25 free fermions in a dodecomino

· · · A · · ·
· B C D · · ·
E F G H I J K
· · · L · · ·

A to L are unit squares. Spinless fermions fill the lowest 25 levels λₙ of the continuum −∇² in their union, which has hard walls. Bound each level and the total energy. Which level is sin πx sin πy?

Bounds are rounded outwards (lower ones down, upper ones up). Gaps and percentages come from the printed bounds.

With area 12, the Li–Yau bound on the sum is 2π×25²/12 ≥ 327.2. Cutting the region into rectangles, and freeing each side that isn't entirely wall, lowers every level. A rectangle's levels are π² times the sum of (half-waves/length)² along x and y:

piece | size | hard on | levels/π²
A | 1×1 | left, right, top | 1 + (1/2)² = 5/4; 1 + (3/2)² = 13/4; too high: 2² + (1/2)² = 17/4
BCFG | 2×2 | bottom, top | 0 + (1/2)² = 1/4; (1/2)² + (1/2)² = 1/2; 0 + 1 = 1; (1/2)² + 1 = 5/4; 1 + (1/2)² = 5/4; 1 + 1 = 2; 0 + (3/2)² = 9/4; (1/2)² + (3/2)² = 5/2; (3/2)² + (1/2)² = 5/2; 1 + (3/2)² = 13/4; (3/2)² + 1 = 13/4; too high: 0 + 2² = 4
DH | 1×2 | no side | 0 + 0 = 0; 0 + (1/2)² = 1/4; 0 + 1 = 1; 1 + 0 = 1; 1 + (1/2)² = 5/4; 1 + 1 = 2; 0 + (3/2)² = 9/4; 1 + (3/2)² = 13/4; too high: 0 + 2² = 4
E | 1×1 | left, bottom, top | (1/2)² + 1 = 5/4; (3/2)² + 1 = 13/4; too high: (1/2)² + 2² = 17/4
IJK | 3×1 | right, bottom, top | (1/6)² + 1 = 37/36; (1/2)² + 1 = 5/4; (5/6)² + 1 = 61/36; (7/6)² + 1 = 85/36; (3/2)² + 1 = 13/4; too high: (1/6)² + 2² = 145/36
L | 1×1 | left, right, bottom | 1 + (1/2)² = 5/4; 1 + (3/2)² = 13/4; too high: 2² + (1/2)² = 17/4

Hard partitions raise every level:

piece | size | levels/π²
A, E, L | 1×1 | 1 + 1 = 2; too high: 1 + 2² = 5
BCDFGH | 3×2 | (1/3)² + (1/2)² = 13/36; (2/3)² + (1/2)² = 25/36; (1/3)² + 1 = 10/9; 1 + (1/2)² = 5/4; (2/3)² + 1 = 13/9; 1 + 1 = 2; (4/3)² + (1/2)² = 73/36; (1/3)² + (3/2)² = 85/36; (2/3)² + (3/2)² = 97/36; (4/3)² + 1 = 25/9; (5/3)² + (1/2)² = 109/36; 1 + (3/2)² = 13/4; (5/3)² + 1 = 34/9; (4/3)² + (3/2)² = 145/36; (1/3)² + 2² = 37/9; 2² + (1/2)² = 17/4; too high: (2/3)² + 2² = 40/9
IJK | 3×1 | (1/3)² + 1 = 10/9; (2/3)² + 1 = 13/9; 1 + 1 = 2; (4/3)² + 1 = 25/9; (5/3)² + 1 = 34/9; (1/3)² + 2² = 37/9; too high: (2/3)² + 2² = 40/9

Crouzeix–Raviart levels μₙ on triangles of diameter at most h give 1/λₙ ≤ 1/μₙ + (0.1893h)² (Liu). This proves λ₃₀ ≥ 42.5, which lets the Lehmann–Goerisch method turn 29 piecewise polynomial Ritz functions into lower bounds. Level by level, there are four lower bounds and two upper ones:

n | ≥ cut | ≥ enclosing 7×4 box | ≥ Liu | ≥ Lehmann | ≤ Ritz | ≤ partitioned
1 | 0 | 0.81 | 3.22 | 3.2411 | 3.2412 | 3.57
2 | 2.46 | 1.42 | 5.72 | 5.7647 | 5.7648 | 6.86
3 | 2.46 | 2.42 | 8.39 | 8.4829 | 8.4830 | 10.97
4 | 4.93 | 2.66 | 10.06 | 10.1463 | 10.1464 | 10.97
5 | 9.86 | 3.27 | 10.72 | 10.7812 | 10.7813 | 12.34
6 | 9.86 | 3.83 | 11.46 | 11.5329 | 11.5330 | 14.26
7 | 9.86 | 4.28 | 13.39 | 13.4787 | 13.4788 | 14.26
8 | 10.14 | 5.65 | 13.52 | 13.6229 | 13.6230 | 19.74
9 | 12.33 | 5.69 | 14.52 | 14.6384 | 14.6385 | 19.74
10 | 12.33 | 5.75 | 16.23 | 16.3548 | 16.3549 | 19.74
11 | 12.33 | 6.35 | 16.62 | 16.7365 | 16.7366 | 19.74
12 | 12.33 | 7.36 | 19.54 | 19.7190 | 19.7192 | 19.74
13 | 12.33 | 7.50 | 19.60 | 19.7392 | 19.7393 | 20.02
14 | 12.33 | 7.86 | 21.72 | 21.9734 | 21.9736 | 23.31
15 | 12.33 | 8.77 | 23.06 | 23.2965 | 23.2967 | 26.60
16 | 16.72 | 9.71 | 24.29 | 24.5648 | 24.5650 | 27.42
17 | 19.73 | 10.07 | 25.05 | 25.3078 | 25.3081 | 27.42
18 | 19.73 | 10.48 | 27.39 | 27.7152 | 27.7156 | 29.89
19 | 22.20 | 10.58 | 28.66 | 29.0739 | 29.0743 | 32.08
20 | 22.20 | 10.67 | 29.89 | 30.2999 | 30.3004 | 37.29
21 | 23.30 | 11.68 | 31.91 | 32.3580 | 32.3588 | 37.29
22 | 24.67 | 12.33 | 32.35 | 32.8166 | 32.8176 | 39.76
23 | 24.67 | 12.80 | 34.73 | 35.3442 | 35.3463 | 40.58
24 | 32.07 | 13.09 | 36.82 | 37.4148 | 37.4190 | 40.58
25 | 32.07 | 13.50 | 38.14 | 38.8938 | 38.8977 | 41.95

Below, bracketing sums the cut and partitioned columns, and the finer Liu row and the last row sum theirs. The other rows are separate runs. Rows with a polynomial degree use Lehmann–Goerisch and Ritz, on meshes that are plain or graded towards the re-entrant corners. Liu's totals are compared with the last upper bound.

method | size | total ≥ | total ≤ | gap/upper | time
bracketing | 6 and 5 pieces | 373 | 597 | 38% | –
Liu, h = 0.35 | 532 edges | 445.1 | – | 15% | 80 ms
Liu, h = 0.088 | 9040 edges | 517.0 | – | 1.2% | 1.6 s
degree 2 | 149 functions | no bound, as Ritz value 29 is 45.58 | 556.0 | – | 10 ms
degree 3 | 367 functions | 488 | 526 | 7.2% | 50 ms
degree 3, graded | 877 functions | 502 | 525 | 4.4% | 0.1 s
degree 5, graded | 3991 functions | 523.297 | 523.314 | 0.0032% | 0.5 s

The function sin πx sin πy vanishes on every grid line, so 2π² = 19.739… is an exact level. Only the enclosure of λ₁₃ contains it, so it is that level, and simple. It has 12 nodal domains, where Courant's theorem allows 13.